A ladder of bounds on the lowest ¹Σ⁺, ³Σ⁺ and ³Π levels of CH⁵⁺ at R = 2.5 bohr

Two electrons move in the continuum around fixed nuclei: C and H are a distance R apart, where R = 2.5. In atomic units Ĥ = h₁ + h₂ + 1/r₁₂, with h = −∇²/2 − 6/r_C − 1/r_H. Energies omit the nuclear repulsion, 6/2.5 = 2.4. The point group is C∞v, of whose rotations about the z axis only multiples of 45° are used to sort the states. In each of the sectors ¹Σ⁺ (totally symmetric), ³Σ⁺ and ³Π (transforming like x), the levels are E₀ ≤ E₁ ≤ …, with each multiplet counted once. Enclose E₀.

Bounds are rounded outwards (lower ones and ρ down, upper ones up). Percentage gaps come from the printed numbers.

The simplest bound unites the centres. With the hydrogen-like g_A = −∇²/2 − 7/r_A, h = (6/7)g_C + (1/7)g_H, so dropping the repulsion and filling each g's shells gives at least −49 for singlets (1s²) and −30.625 for triplets (1s 2s). The states of h below −2.1 are counted by the eigenvalues above 1 of its Birman–Schwinger kernel. Expanding that in 1300 Sturmians, with a bound on the rest, shows that eigenvalue number 15 is at most 0.945, so there are only 14: 6×σ + 3×π + δ. Gaussian orbitals |i⟩ approximate those, and 5×σ + 3×π + δ more, marked °, allow for correlation. Bounds on their residuals prove h ≥ Σ eᵢ|i⟩⟨i| − 2.1(1 − P), where P projects on all 27. These are the main ones used below, with their radius about the centre of charge, their mean inverse distance from each kind of centre (which shows where they sit) and their e:

orbital | √⟨r²⟩ | ⟨1/r_C⟩ | ⟨1/r_H⟩ | e
1σ | 0.459 | 6.00 | 0.40 | −18.402
2σ | 0.874 | 1.48 | 0.50 | −4.998
1π | 0.972 | 1.50 | 0.39 | −4.891
3σ | 1.22 | 1.51 | 0.33 | −4.831
4σ | 2.0 | 0.61 | 1.12 | −2.895
2π | 1.8 | 0.67 | 0.49 | −2.470
5σ | 2.1 | 0.68 | 0.37 | −2.359
3π | 2.2 | 0.68 | 0.29 | −2.291
4π° | 1.7 | 1.24 | 0.38 | −0.737

¹Σ⁺ has 11·12/2 (σ⊗σ) + 6·7/2 (π⊗π) + 2·3/2 (δ⊗δ) = 90 configurations. ³Σ⁺ has 11·10/2 (σ⊗σ) + 6·5/2 (π⊗π) + 2·1/2 (δ⊗δ) = 71 configurations. ³Π has 11·6 (σ⊗π) + 6·2 (π⊗δ) = 78 configurations. Without repulsion a configuration has its bare energy, the sum of its e. A state with an electron outside P is only known to lie above −18.402 − 2.1 = −20.502, a ceiling on every bound from these orbitals. Bazley's projection restores part of the repulsion: by Cauchy–Schwarz, 1/r₁₂ is at least the operator that is (Q r₁₂ Q)⁻¹ on a set Q of configurations and 0 elsewhere, so that replacement lowers every level.

Alone in Q, a configuration is lifted by 1/⟨r₁₂⟩, which is less than its true ⟨1/r₁₂⟩, while the others stay at their bare energies. The lowest few are:

sector | configuration | bare | ⟨r₁₂⟩ | bare + 1/⟨r₁₂⟩ | ⟨1/r₁₂⟩
¹Σ⁺ | (1σ)² | −18.402 − 18.402 = −36.804 | 0.3646 | −34.06 | 3.75
¹Σ⁺ | 1σ 2σ | −18.402 − 4.998 = −23.400 | 0.9442 | −22.34 | 1.46
¹Σ⁺ | 1σ 3σ | −18.402 − 4.831 = −23.233 | 0.9453 | −22.18 | 1.47
¹Σ⁺ | 1σ 4σ | −18.402 − 2.895 = −21.297 | 2.151 | −20.83 | 0.604
³Σ⁺ | 1σ 2σ | −18.402 − 4.998 = −23.400 | 0.9757 | −22.38 | 1.24
³Σ⁺ | 1σ 3σ | −18.402 − 4.831 = −23.233 | 0.9739 | −22.21 | 1.23
³Σ⁺ | 1σ 4σ | −18.402 − 2.895 = −21.297 | 2.155 | −20.83 | 0.570
³Σ⁺ | 1σ 5σ | −18.402 − 2.359 = −20.761 | 1.935 | −20.24 | 0.634
³Π | 1σ 1π | −18.402 − 4.891 = −23.293 | 0.8951 | −22.18 | 1.36
³Π | 1σ 2π | −18.402 − 2.470 = −20.872 | 1.866 | −20.34 | 0.654
³Π | 1σ 3π | −18.402 − 2.291 = −20.693 | 1.952 | −20.18 | 0.652
³Π | 1σ 4π° | −18.402 − 0.737 = −19.139 | 1.401 | −18.43 | 1.14

With Q made of all configurations of the lowest orbitals (6.9 s in all), each sector's first two levels are bounded as follows:

orbitals | size of Q in ¹Σ⁺ | E₀ ≥ | E₁ ≥ | size of Q in ³Σ⁺ | E₀ ≥ | E₁ ≥ | size of Q in ³Π | E₀ ≥ | E₁ ≥
1 | 1 | −34.061 | −23.400 | 0 | −23.400 | −23.233 | 0 | −23.293 | −20.872
2 | 3 | −34.025 | −23.233 | 1 | −23.233 | −22.376 | 0 | −23.293 | −20.872
4 | 4 | −34.019 | −23.233 | 1 | −23.233 | −22.376 | 2 | −22.173 | −20.872
5 | 7 | −33.977 | −22.337 | 3 | −22.397 | −22.167 | 3 | −22.169 | −20.872
8 | 13 | −33.972 | −22.318 | 7 | −22.381 | −22.161 | 8 | −22.155 | −20.693
14 | 28 | −33.954 | −22.297 | 18 | −22.366 | −22.130 | 21 | −22.129 | ceiling
19 | 56 | −33.844 | −22.216 | 42 | −22.312 | −22.070 | 40 | −22.071 | ceiling
27 | 90 | −33.440 | −22.130 | 71 | −22.279 | −22.027 | 78 | −22.022 | ceiling

For a normalized ψ of K symmetrized correlated Gaussians, λ = ⟨Ĥ⟩ is an upper bound and r = (Ĥ − λ)ψ is the residual. If λ < ρ ≤ E₁, then (Ĥ − E₀)(Ĥ − ρ) ≥ 0, which gives Temple's E₀ ≥ λ − ‖r‖²/(ρ − λ). Even with half its kinetic energy, h is certified to stay above −38. So with T the electrons' kinetic energy and any s > 0, Ĥ + c ≥ (T + s)/2 for c = 76 + s/2. Dividing the product by Ĥ + c discounts the residual's short wavelengths, and gives the weighted bound E₀ ≥ λ − μ(ρ + c)/(ρ − λ) for a certified μ ≥ 2⟨r|(T + s)⁻¹|r⟩. Both norms are rounded up far enough to cover the rounding of λ.

¹Σ⁺ has ρ = −22.13, s = 20 and c = 86:

K | λ | ‖r‖² | μ | Temple's bound | weighted bound | seconds
1 | −29.977 | 718 | 5.89 | −121.5 | −77.919 | 0.04
2 | −32.449 | 632 | 1.63 | −93.7 | −42.538 | 0.06
4 | −33.020 | 434 | 0.431 | −72.9 | −35.548 | 0.1
8 | −33.189 | 146 | 0.0428 | −46.4 | −33.437 | 0.3
16 | −33.2051 | 73.5 | 0.00330 | −39.85 | −33.2242 | 0.6
32 | −33.206321 | 18.3 | 0.000113 | −34.86 | −33.206973 | 1.5
64 | −33.2063618 | 8.34 | 5.58×10⁻⁶ | −33.960 | −33.2063940 | 3.4

In the last row ρ − λ = 11.0763618, so the weighted bound subtracts 5.58×10⁻⁶·63.87/11.0763618 ≤ 0.0000322.

³Σ⁺ has ρ = −22.027, s = 20 and c = 86:

K | λ | ‖r‖² | μ | Temple's bound | weighted bound | seconds
2 | −21.723 | 397 | 1.12 | no bound | no bound | 0.06
4 | −22.181 | 183 | 0.0937 | −1210.5 | −61.105 | 0.1
8 | −22.238 | 122 | 0.0397 | −600.5 | −34.275 | 0.2
16 | −22.262 | 64.3 | 0.00926 | −295.9 | −24.783 | 0.6
32 | −22.268 | 29.6 | 0.00155 | −145.1 | −22.680 | 1.3
64 | −22.2690 | 12.1 | 0.000114 | −72.3 | −22.2992 | 3.1
128 | −22.26906 | 8.40 | 2.20×10⁻⁵ | −57.0 | −22.27488 | 8.6

In the last row ρ − λ = 0.24206, so the weighted bound subtracts 2.20×10⁻⁵·63.973/0.24206 ≤ 0.00582.

³Π has ρ = −20.502, s = 20 and c = 86 (its Gaussians also reach ³Φ, which Bazley's bound puts above −20.502):

K | λ | ‖r‖² | μ | Temple's bound | weighted bound | seconds
2 | −21.239 | 366 | 1.25 | −517.9 | −132.328 | 0.09
4 | −21.811 | 265 | 0.354 | −224.3 | −39.524 | 0.2
8 | −21.982 | 150 | 0.0597 | −123.4 | −24.625 | 0.4
16 | −22.007 | 46.3 | 0.00470 | −52.8 | −22.212 | 0.9
32 | −22.0096 | 16.0 | 0.000283 | −32.7 | −22.0219 | 2.0
64 | −22.00968 | 13.3 | 0.000150 | −30.84 | −22.01620 | 3.6
128 | −22.00972 | 6.52 | 5.44×10⁻⁵ | −26.34 | −22.01209 | 10

In the last row ρ − λ = 1.50772, so the weighted bound subtracts 5.44×10⁻⁵·65.498/1.50772 ≤ 0.00237.

Here are the lower bounds together. In brackets is each one's gap to the best upper bound, relative to the ionization energy (the ion's ground energy, from a separate trial function, less this level's upper bound: −18.400 + 33.206 = 14.806 for ¹Σ⁺, −18.400 + 22.269 = 3.869 for ³Σ⁺, −18.400 + 22.009 = 3.609 for ³Π).

method | ¹Σ⁺ | ³Σ⁺ | ³Π
united centres | −49 (107%) | −30.625 (216%) | −30.625 (239%)
bare | −36.804 (24%) | −23.400 (29%) | −23.293 (36%)
Bazley, one configuration | −34.061 (5.8%) | −23.233 (25%) | −22.176 (4.6%)
Bazley, 27 orbitals | −33.440 (1.6%) | −22.279 (0.26%) | −22.022 (0.34%)
Temple | −33.960 (5.1%) | −57.0 (898%) | −26.34 (120%)
weighted | −33.2063940 (0.00022%) | −22.27488 (0.15%) | −22.01209 (0.066%)
E₀ ∈ | [−33.2063940, −33.2063618] | [−22.27488, −22.26906] | [−22.01209, −22.00972]

³Σ⁺ − ¹Σ⁺ is in [10.9314818, 10.9373340], and the first row whose bound on ³Σ⁺ proves that order is "united centres". ³Π − ¹Σ⁺ is in [11.1942718, 11.1966740], and the first row whose bound on ³Π proves that order is "united centres". Adding 2.4 for the centres puts ¹Σ⁺ above −30.807, at least 1.540 above separated ground-state C⁴⁺ + H⁺ (at most −(6 − 5/16)² ≤ −32.347, by a screened 1s² trial function). The lowest triplet is ³Σ⁺, as the same methods give ³Π ≥ −22.01209 and at least −20.502 in every other sector. The last trial functions have these means, which are not bounds (Σ runs over the electrons, and equivalent centres are averaged):

state | kinetic energy | r₁₂ | 1/r₁₂ | Σ1/r_C | Σ1/r_H
¹Σ⁺ | 32.406 | 0.395 | 3.439 | 11.375 | 0.800
³Σ⁺ | 21.273 | 1.15 | 1.042 | 7.281 | 0.895
³Π | 21.244 | 1.02 | 1.202 | 7.278 | 0.790